Is there a gap in a qutrit chain with the moves 01 ↔ 10 and 12 ↔ 21?

Each site of an infinite chain has the states |0⟩, |1⟩, |2⟩, and H = Σhᵢ, where hᵢ acts on 2 consecutive sites as P₁ + P₂ + 2P₃, with orthogonal projectors on
P₁: |01⟩ + 3|10⟩
P₂: 3|12⟩ − |21⟩
P₃: |11⟩
Bound Δ, the infimum of the positive spectrum over all finite defects and domain walls between zero-energy states.

All bounds are rounded outwards (lower ones down, upper ones up). The percentage after “at least” comes from the printed bounds, and is rounded down.

The moves conserve the counts N(1) and N(2). Up to period 3, the repeating patterns on which no term acts are 0, 2, 02, 002 and 022.

Upper bounds. H maps a finite defect in such patterns only to other shapes and positions of it, and any positive level among these is at least Δ (z is the Bloch phase per step, tried at ±1). A search of hundreds of defects for low levels gave this example:
- …000 1 000… only hops, in steps of 1. On it 10H = 10 + 3z + 3z⁻¹. At z = −1 this is 2/5.

On 3 sites, h₁+h₂ splits the strings on which it acts into connected classes:
001 010 100 (and 3 more with this spectrum): [[1,3,0], [3,10,3], [0,3,9]]/10, eigenvalues 0, 7/10, 13/10
011 101 110 (and 1 more with this spectrum): [[21,3,0], [3,10,3], [0,3,29]]/10, characteristic polynomial 100x³ − 600x² + 1091x − 564, eigenvalues 0.882, 2.17, 2.95
111: 4

On 4 sites, h₁+h₂+h₃ has these lowest classes:
0001 0010 0100 1000 (and 7 more with this spectrum): [[1,3,0,0], [3,10,3,0], [0,3,10,3], [0,0,3,9]]/10, characteristic polynomial x(x − 1)(50x² − 100x + 41), eigenvalues 0, (10 − 3√2)/10, 1, (10 + 3√2)/10
0011 0101 0110 1001 1010 1100 (and 3 more with this spectrum): [[21,3,0,0,0,0], [3,11,3,3,0,0], [0,3,30,0,3,0], [0,3,0,10,3,0], [0,0,3,3,19,3], [0,0,0,0,3,29]]/10, characteristic polynomial (50x² − 250x + 291)(50x⁴ − 350x³ + 841x² − 805x + 255), eigenvalues 0.649, 1.22, (25 − √43)/10, 2.18, …

Lower bounds. Let εₘ be the least nonzero level of m consecutive terms with open ends. Terms more than 1 apart commute, so their products are ≥ 0, and ‖h‖ ≤ 2. Squaring the block and adding its translates, as Knabe did, then gives Δ ≥ (mεₘ − 2)/(m − 1). Gosset and Mozgunov's weights j(m + 1 − j) on the terms give (ε₇ − 1/6) at m = 7. A semidefinite program also finds a γ for which H² − γH splits into positive m-term pieces and positive distant products, so Δ ≥ γ.
m | largest matrix | εₘ ≥ | in the class of | Knabe | Gosset–Mozgunov | unknowns in the program | γ | seconds
2 | 3 | 7/10 | 001 | none | none | 3 | 0.399999 | 0.03
3 | 6 | 0.5757 | 0001 | none | none | – | not run | 0.02
4 | 10 | 0.5145 | 00001 | 0.0193 | 0.136 | – | not run | 0.04
5 | 20 | 0.4803 | 000001 | 0.100 | 0.212 | – | not run | 0.09
6 | 35 | 0.4594 | 0000001 | 0.151 | 0.254 | – | not run | 0.2
7 | 70 | 0.4456 | 00000001 | 0.186 | 0.278 | – | not run | 0.6

A short certificate, checked exactly, is M = {h₁,h₂} + ΣᵢΣ_P aᵢ(P) g(P) Pᵢ ≥ 0, where h = Σg(P) P:
projector | g | a₁, a₂ | g − Σa
P₁, P₂ | 1 | 3/10, 3/10 | 2/5
P₃ | 2 | 1/2, 11/10 | 2/5
The anticommutators have total weight 1 at distance 1, as in H², and farther terms commute and have products ≥ 0. So the translates of M add up to at most H² − (2/5)H, and Δ ≥ 2/5. On each class of connected states on which a term acts, M is
001 010 100 (and 3 more with this spectrum): [[3,12,9], [12,48,36], [9,36,27]]/100, eigenvalues 0 (×2), 39/50
011 101 110 (and 1 more with this spectrum): [[263,72,9], [72,48,96], [9,96,487]]/100, characteristic polynomial 50x³ − 399x² + 748x − 66, eigenvalues 0.0928, 2.79, 5.09
111: 56/5

The certificate meets the defect's level, so Δ = 2/5 exactly. The level ε₇ exceeds Δ by at least 11%.